Exactly solvable pieces for the spin-3/2 Heisenberg model on the line graph of the PtS net, J = (1, 1, 3/4, −1, 2/3)

Spins 3/2 sit on the infinite line graph of the PtS net (a site on each of its bonds, with two sites joined if those bonds meet). Its 3D cell has eight sites (A1 to A8), and A4(0,1,0) is A4 shifted by (0,1,0) cells. Each cell's 24 bonds form five symmetry classes:
class 1, J₁ = 1: A1–A2, A3–A4, A5–A8, A6–A7 (making dimers)
class 2, J₂ = 1: A1–A4(0,1,0), A2–A3(0,1,0), A5–A6, A7–A8 (making dimers)
class 3, J₃ = 3/4: A1–A3(0,1,0), A2–A4(0,1,0), A5–A7, A6–A8 (making dimers)
class 4, J₄ = −1: A1–A6(1,0,1), A1–A8(0,0,1), A2–A5, A2–A7(1,0,0), A3–A6(1,0,1), A3–A8(0,0,1), A4–A5, A4–A7(1,0,0) (making squares)
class 5, J₅ = 2/3: A1–A3, A2–A4, A5–A7(1,0,0), A6–A8(−1,0,0) (making dimers)
H = Σ J Sᵢ·Sⱼ counts each bond once, with ħ = 1. Bound the ground-state energy per site, e.

Decimal bounds are rounded outwards (lower ones down, upper ones up). Gaps and percentages come from the printed numbers.

Let cₖ be the mean of ⟨S·S⟩ over class k. The classes have 1/2, 1/2, 1/2, 1 and 1/2 bonds per site, so e = (1/2)c₁ + (1/2)c₂ + (3/8)c₃ − c₄ + (1/3)c₅. An operator inequality on a small piece, averaged over its symmetry copies, constrains c₁, c₂, c₃, c₄ and c₅ in any state. Minimizing e under such constraints gives a lower bound. A piece's sites are numbered as listed, and a sum of spins shares its letter with its quantum number.

Single bonds allow −15/4 ≤ c₁, c₂, c₃, c₄, c₅ ≤ 9/4, so e ≥ −277/32, with the optimum c = (−15/4, −15/4, −15/4, 9/4, −15/4).

Stars.
(a) On the three-arm star {A1, A2, A3, A4(0,1,0)}, K = S₂+S₃+S₄ and T = S₁+K give S₁·K = (1/2)T(T+1) − (1/2)K(K+1) − 15/8, with minimum −33/4 at (K, T) = (9/2, 3) (next −27/4 at (7/2, 2), then −21/4 at (5/2, 1)). Its bonds 1–2 (class 1), 1–4 (class 2) and 1–3 (class 5) give c₁ + c₂ + c₅ ≥ −33/4, which the last optimum's −45/4 violates.
(b) The three-arm star {A1, A2, A3(0,1,0), A4(0,1,0)} has the levels of (a). Its bonds 1–2 (class 1), 1–4 (class 2) and 1–3 (class 3) give c₁ + c₂ + c₃ ≥ −33/4, which the last optimum's −45/4 violates.
(c) On the four-arm star {A1, A2, A3, A3(0,1,0), A4(0,1,0)}, K = S₂+S₃+S₄+S₅ and T = S₁+K give S₁·K = (1/2)T(T+1) − (1/2)K(K+1) − 15/8, with minimum −21/2 at (K, T) = (6, 9/2) (next −9 at (5, 7/2), then −15/2 at (4, 5/2)). Its bonds 1–2 (class 1), 1–5 (class 2), 1–4 (class 3) and 1–3 (class 5) give c₁ + c₂ + c₃ + c₅ ≥ −21/2, which the last optimum's −15 violates.
By c₄ ≤ 9/4, (a), (b) and (c), e = (−c₄) + (1/8)(c₁ + c₂ + c₅) + (1/6)(c₁ + c₂ + c₃) + (5/24)(c₁ + c₂ + c₃ + c₅) ≥ −9/4 − 33/32 − 11/8 − 35/16 = −219/32, now at c = (−9/4, −15/4, −9/4, 9/4, −9/4).

Simplices.
(d) On the tetrahedron {A1, A2, A3(0,1,0), A4(0,1,0)}, T = S₁+S₂+S₃+S₄ gives S₁·S₂ + S₁·S₃ + S₁·S₄ + S₂·S₃ + S₂·S₄ + S₃·S₄ = (1/2)T(T+1) − 15/2, with minimum −15/2 at T = 0 (next −13/2 at 1, then −9/2 at 2). Its bonds 1–2, 3–4 (class 1), 1–4, 2–3 (class 2) and 1–3, 2–4 (class 3) give 2c₁ + 2c₂ + 2c₃ ≥ −15/2, which the last optimum's −33/2 violates.
By c₄ ≤ 9/4, c₅ ≥ −15/4, (a) and (d), e = (−c₄) + (5/24)c₅ + (1/8)(c₁ + c₂ + c₅) + (3/16)(2c₁ + 2c₂ + 2c₃) ≥ −9/4 − 25/32 − 33/32 − 45/32 = −175/32, now at c = (−9/4, −9/4, 3/4, 9/4, −15/4).

Complete multipartite pieces gain nothing, as c = (−9/4, −9/4, 3/4, 9/4, −15/4) still satisfies all 6 inequalities kept for these pieces, which aren't listed here.

Pieces with weighted inner bonds.
(e) On the triangle {A1, A8(0,0,1), A6(1,0,1)}, K = S₂+S₃ and T = S₁+K give −2S₁·K + S₂·S₃ = −T(T+1) + (3/2)K(K+1), with minimum −27/4 at (K, T) = (2, 7/2) and (3, 9/2) (next −23/4 at (1, 5/2), then −15/4 at (0, 3/2)). Its bonds 1–2, 1–3 (class 4) and 2–3 (class 5), counted with their weights, give −4c₄ + c₅ ≥ −27/4, which the last optimum's −51/4 violates.
(f) On the tetrahedron {A1, A3, A8(0,0,1), A6(1,0,1)}, K = S₁+S₂, L = S₃+S₄ and T = K+L give −4K·L + 3S₃·S₄ + 3S₁·S₂ = −2T(T+1) + (7/2)L(L+1) + (7/2)K(K+1) − 45/2, with minimum −45/2 at (K, L, T) = (0, 0, 0) and (3, 3, 6) (next −41/2 at (1, 1, 2) and (2, 2, 4)). Its bonds 1–3, 1–4, 2–3, 2–4 (class 4) and 1–2, 3–4 (class 5), counted with their weights, give −16c₄ + 6c₅ ≥ −45/2, which the last optimum's −117/2 violates.
By c₃ ≤ 9/4, (d), (e) and (f), e = (1/8)(−c₃) + (1/4)(2c₁ + 2c₂ + 2c₃) + (1/12)(−4c₄ + c₅) + (1/24)(−16c₄ + 6c₅) ≥ −9/32 − 15/8 − 9/16 − 15/16 = −117/32, now at c = (−9/4, −15/4, 9/4, 9/4, 9/4).

Trial states give upper bounds.
Put A2, A4, A5 and A7 down and A1, A3, A6 and A8 up in every cell. Then 4 of 4, 4 of 4, 0 of 4, 0 of 8 and 0 of 4 bonds are antiparallel, so c = (−9/4, −9/4, 9/4, 9/4, 9/4) and e ≤ −93/32 = −2.90625.
On each antiparallel bond, with i up and j down, now apply exp(−2iθ SˣᵢSʸⱼ), and write s = sin θ, u = cos θ. These gates commute, and a partner of spin S shortens a site's mean spin by u^(2S). Summing 2S over a site's partners gives m = 6. With g = uᵐ⁻¹, a gated bond's ⟨S·S⟩ is multiplied by gᵢgⱼ + s(gᵢ + gⱼ), and any other's by u^(2S) for each partner that its ends don't share:
  c₁ = −(9/4)u¹⁰ − (9/2)su⁵
  c₂ = −(9/4)u¹⁰ − (9/2)su⁵
  c₃ = 9/4
  c₄ = (9/4)u¹²
  c₅ = (9/4)u¹²
At s = 0.11, c ≈ (−2.5973, −2.5973, 2.25, 2.0915, 2.0915) and e ≤ −3.1478.

Each row keeps the pieces above it, except in the last column. Gaps run from the exact fractions above to the −3.1478 of the gated state, relative to its magnitude.
pieces added | inequalities kept for these pieces (the strongest for each left side) | e ≥ | gap | e ≥ from these and single bonds
single bonds | 10 | −8.6563 | 175% | −8.6563
stars | 41 | −6.8438 | 117% | −6.8438
simplices | 2 | −5.4688 | 74% | −5.6563
complete multipartite pieces | 6 | −5.4688 | 74% | −7.3750
pieces with weighted inner bonds | 678 | −3.6563 | 16% | −3.6563
The last column also rests on:
  2c₂ + 2c₃ ≥ −12, from equal weights on the square {A1, A2, A3(0,1,0), A4(0,1,0)} (opposite corners first)
  2c₁ + 2c₅ ≥ −12, from equal weights on the square {A1, A4, A2, A3} (opposite corners first)
  2c₁ + 2c₂ ≥ −12, from equal weights on the square {A1, A3(0,1,0), A2, A4(0,1,0)} (opposite corners first)
  2c₁ + 2c₃ ≥ −12, from equal weights on the square {A1, A4(0,1,0), A2, A3(0,1,0)} (opposite corners first)
  8c₁ + 8c₂ + 8c₃ ≥ −30, from weights 5 (2–3, 2–4, 3–4) and 3 (1–2, 1–3, 1–4) on the tetrahedron {A1, A2, A3(0,1,0), A4(0,1,0)}
  for simplices, e = (1/8)(−c₃) + (−c₄) + (1/3)c₅ + (1/4)(2c₁ + 2c₂ + 2c₃) ≥ −9/32 − 9/4 − 5/4 − 15/8 = −181/32
  for complete multipartite pieces, e = (−c₄) + (17/96)(2c₂ + 2c₃) + (1/6)(2c₁ + 2c₅) + (7/96)(2c₁ + 2c₂) + (1/96)(2c₁ + 2c₃) ≥ −9/4 − 17/8 − 2 − 7/8 − 1/8 = −59/8
  for pieces with weighted inner bonds, e = (1/8)(−c₃) + (1/12)(−4c₄ + c₅) + (1/24)(−16c₄ + 6c₅) + (1/16)(8c₁ + 8c₂ + 8c₃) ≥ −9/32 − 9/16 − 15/16 − 15/8 = −117/32
Of the inequalities kept in all rows together, 716 aren't printed above, as no bound in the table needs them.

So −3.6563 ≤ e ≤ −3.1478. The gated state leaves slack 0 in c₃ ≤ 9/4, 1.6108 in (d), 0.4755 in (e) and 1.5850 in (f). Multiplied by 1/8, 1/4, 1/12 and 1/24, that is 0%, 79%, 8% and 13% of the gap of 0.5085. With e ≤ −3.1478, single bonds and the lettered inequalities force c₁ ≤ 1.818; c₂ ≤ 1.818; c₃ ≥ −1.818; c₄ ≥ −0.071.

Varying J₃ alone needs no new inequality. The bound is then a broken line:
J₃ | optimal c | e ≥
0 to 1 | (−15/4, −9/4, 9/4, 9/4, 9/4) | −9/2 + (9/8)J₃
1 to 2 | (9/4, −9/4, −15/4, 9/4, 9/4) | −3/2 − (15/8)J₃